Quantum Max Cut on a graph with 7 vertices and 13 edges

On 7 qubits, hᵢⱼ = (1 − SWAPᵢⱼ)/2 projects on a singlet. Bound the top eigenvalue λ of Σ hᵢⱼ over the 13 edges 1–2, 1–4, 1–6, 2–3, 2–5, 2–7, 3–4, 3–6, 4–5, 4–6, 4–7, 5–6, 6–7.

Bounds are rounded outwards (lower ones down, upper ones up). Percentages come from the printed bounds, and the share of λ that the cut achieves is rounded down.

Any state's score bounds λ from below. A maximum cut, {1,3,5,7} | {2,4,6}, misses 4–6, and scores 12/2 as a product state. Singlets on the matching 2–7, 3–6, 4–5 leave 1/4 on the other edges, and score 3 + 10/4 = 5.5.

From above, a star of d edges has Σh ≤ (d+1)/2, so the positive parts of 2⟨h⟩ − 1 form a fractional matching. Its dual, yᵢ + yⱼ ≥ 1 with y = 1 on {2,4,6} (0 elsewhere), gives λ ≤ (13 + 3)/2 = 8.

Squares of Hermitian operators are nonnegative, and expand by h² = h and {hᵢⱼ, hᵢₖ} = (hᵢⱼ + hᵢₖ − hⱼₖ)/2. Images are under the 48 symmetries generated by (5 7), (3 5), (4 6) and (1 3).
  (5 − 2(h₁₂ + h₂₃ + h₂₅ + h₂₇))² = 25 − 10(h₁₂ + h₂₃ + h₂₅ + h₂₇) − 2(h₁₃ + h₁₅ + h₁₇ + h₃₅ + h₃₇ + h₅₇), weight 1
  (5 − 2(h₁₄ + h₃₄ + h₄₅ + h₄₇) − 3h₄₆)² = 25 − 7(h₁₄ + h₃₄ + h₄₅ + h₄₇) − 9h₄₆ − 2(h₁₃ + h₁₅ + h₁₇ + h₃₅ + h₃₇ + h₅₇) − 3(h₁₆ + h₃₆ + h₅₆ + h₆₇), weight 1, 2 images
The weighted sum is ≥ 0, with constant 25 + 2×25 = 75. Dropping non-edges, each coefficient of −h should reach 10:
  1–2, 2–3, 2–5, 2–7: 10
  8 edges like 1–4: 7 + 3 = 10
  4–6: 2×9 = 18
So λ ≤ 75/10 = 7.5.

An eigenstate of total spin 1/2 attains this, so λ = 7.5 exactly, and the stars are 6.7% off. At level k of a hierarchy, a semidefinite program finds the best sum of squares of degree-k polynomials in Paulis or swaps:
  Pauli level 1 (5 moments): λ ≤ 11.5001, 53% off
  swap level 1 (14 moments): λ ≤ 7.50001, <0.001% off

Total spin 7/2 scores 0. For each lower total spin S, the top eigenvalue, and its bound from swap level 1 with ⟨hS²⟩ = S(S+1)⟨h⟩ imposed:
  S = 5/2, irrep [6,1], dimension 7 − 1 = 6: 3.5; bound 3.501
  S = 3/2, irrep [5,2], dimension 21 − 7 = 14: 6; bound 6.001
  S = 1/2, irrep [4,3], dimension 35 − 21 = 14: 7.5; bound 7.501
Only S = 1/2 has a bound reaching λ.

By the printed squares alone, the cut achieves 6/7.5 ≥ 80.0% of λ.